Two electrons in a prolate quantum dot

Two electrons in a trap with frequencies 2, 2 and 1 have the relative Hamiltonian H = p² + ¼[4(x² + y²) + z²] + λ/r on ℝ³, in oscillator units, with λ = 9. E₁ ≤ E₂ ≤ … are its triplet levels that are even in z, with angular momentum 1 about that axis.

Bounds, including ρ, are rounded outwards (lower ones down, upper ones up). Gaps come from the printed numbers.

At λ = 0, the levels (i + ½) + 2(j + 1), with i even and j = 1, 3, …, begin with 4.5 at (0, 1), 6.5 at (2, 1), 8.5 at (0, 3), 8.5 at (4, 1), 10.5 at (2, 3), 10.5 at (6, 1) and 12.5 at (0, 5). The tangent 9/r ≥ 13.5/2.66 − 4.5r²/2.66³ takes 0.95637 off each squared trap frequency, leaving modes 0.2089 and 1.7446. So E₁ ≥ 8.668 from 5.0752 + 0.5 × 0.2089 + 2 × 1.7446 and E₂ ≥ 9.086 from 5.0752 + 2.5 × 0.2089 + 2 × 1.7446.

Trial functions are rᵏ Y(l, m = 1) exp(−0.35r²), with θ the angle from the z axis and |l| ≤ k ≤ D. H sends rᵏ to [l(l + 1) − k(k + 1)]rᵏ⁻² + λrᵏ⁻¹ + (1.4k + 2.1)rᵏ + (0.51 − 0.75 cos²θ)rᵏ⁺², and between l = 1, 3 and 5, cos²θ has diagonal 1/5, 7/15, 19/39 and couplings √(8/175) and √(40/693).

Levels rise with λ, and if Eₙ₊₁ ≥ ρ, a state with mean η < ρ and variance σ² proves Eₙ ≥ η − σ²/(ρ − η). So start from E₇ ≥ 12.5, and raise λ while the Ritz value of E₆ (D = 28) stays under that.
λ | Ritz values just below η | η − σ²/(ρ − η) | from here on
4.5 | 8.51, 10.17, 10.98, 11.98 | 12.3627 − (2.0×10⁻⁹)/(12.5 − 12.3627) | E₆ ≥ 12.362
5.5 | 7.75, 8.95, 10.53, 11.47 | 12.29804 − (4.73×10⁻⁹)/(12.362 − 12.29804) | E₅ ≥ 12.298
7.25 | 8.58, 9.71, 11.16 | 12.2689 − (2.1×10⁻¹⁰)/(12.298 − 12.2689) | E₄ ≥ 12.268

At λ = 9, take ρ = 12.268. On the lowest three Ritz vectors, each negative eigenvalue μ of H − ρ against (H − ρ)² gives one of Lehmann's lower bounds ρ + 1/μ, from E₃ down. E₁'s gap is relative to its Coulomb shift 4.83.
D | functions | E₃ | E₂ | E₁ | σ² for E₁ | gap | time
4 | 6 | [10.11, 13.26] | [8.92, 11.25] | ≤ 9.575 | 0.61 | – | 9 ms
6 | 12 | [10.46, 12.45] | [9.31, 10.68] | ≤ 9.383 | 0.25 | – | 10 ms
8 | 20 | [10.58, 12.01] | [9.36, 10.52] | [8.31, 9.34] | 0.058 | 21% | 10 ms
12 | 42 | [11.61, 11.80] | [10.4615, 10.4675] | [9.32873, 9.32908] | 0.00091 | 0.0072% | 20 ms
16 | 72 | [11.7804, 11.7841] | [10.466634, 10.466691] | [9.3290034, 9.3290056] | 6.1×10⁻⁶ | 4.6×10⁻⁵% | 40 ms
24 | 156 | [11.78392502, 11.78392521] | [10.466685093, 10.466685095] | [9.329005252, 9.329005254] | 8.2×10⁻¹¹ | 4.1×10⁻⁸% | 0.11 s
Neither 6.5 nor 9.086 could have served as Temple's ρ for E₁. E₁'s trial state has weights 0.4874, 0.4104, 0.0899, 0.0112, 0.0010 in l = 1, 3, 5, 7, 9, and under 0.0001 in each other l.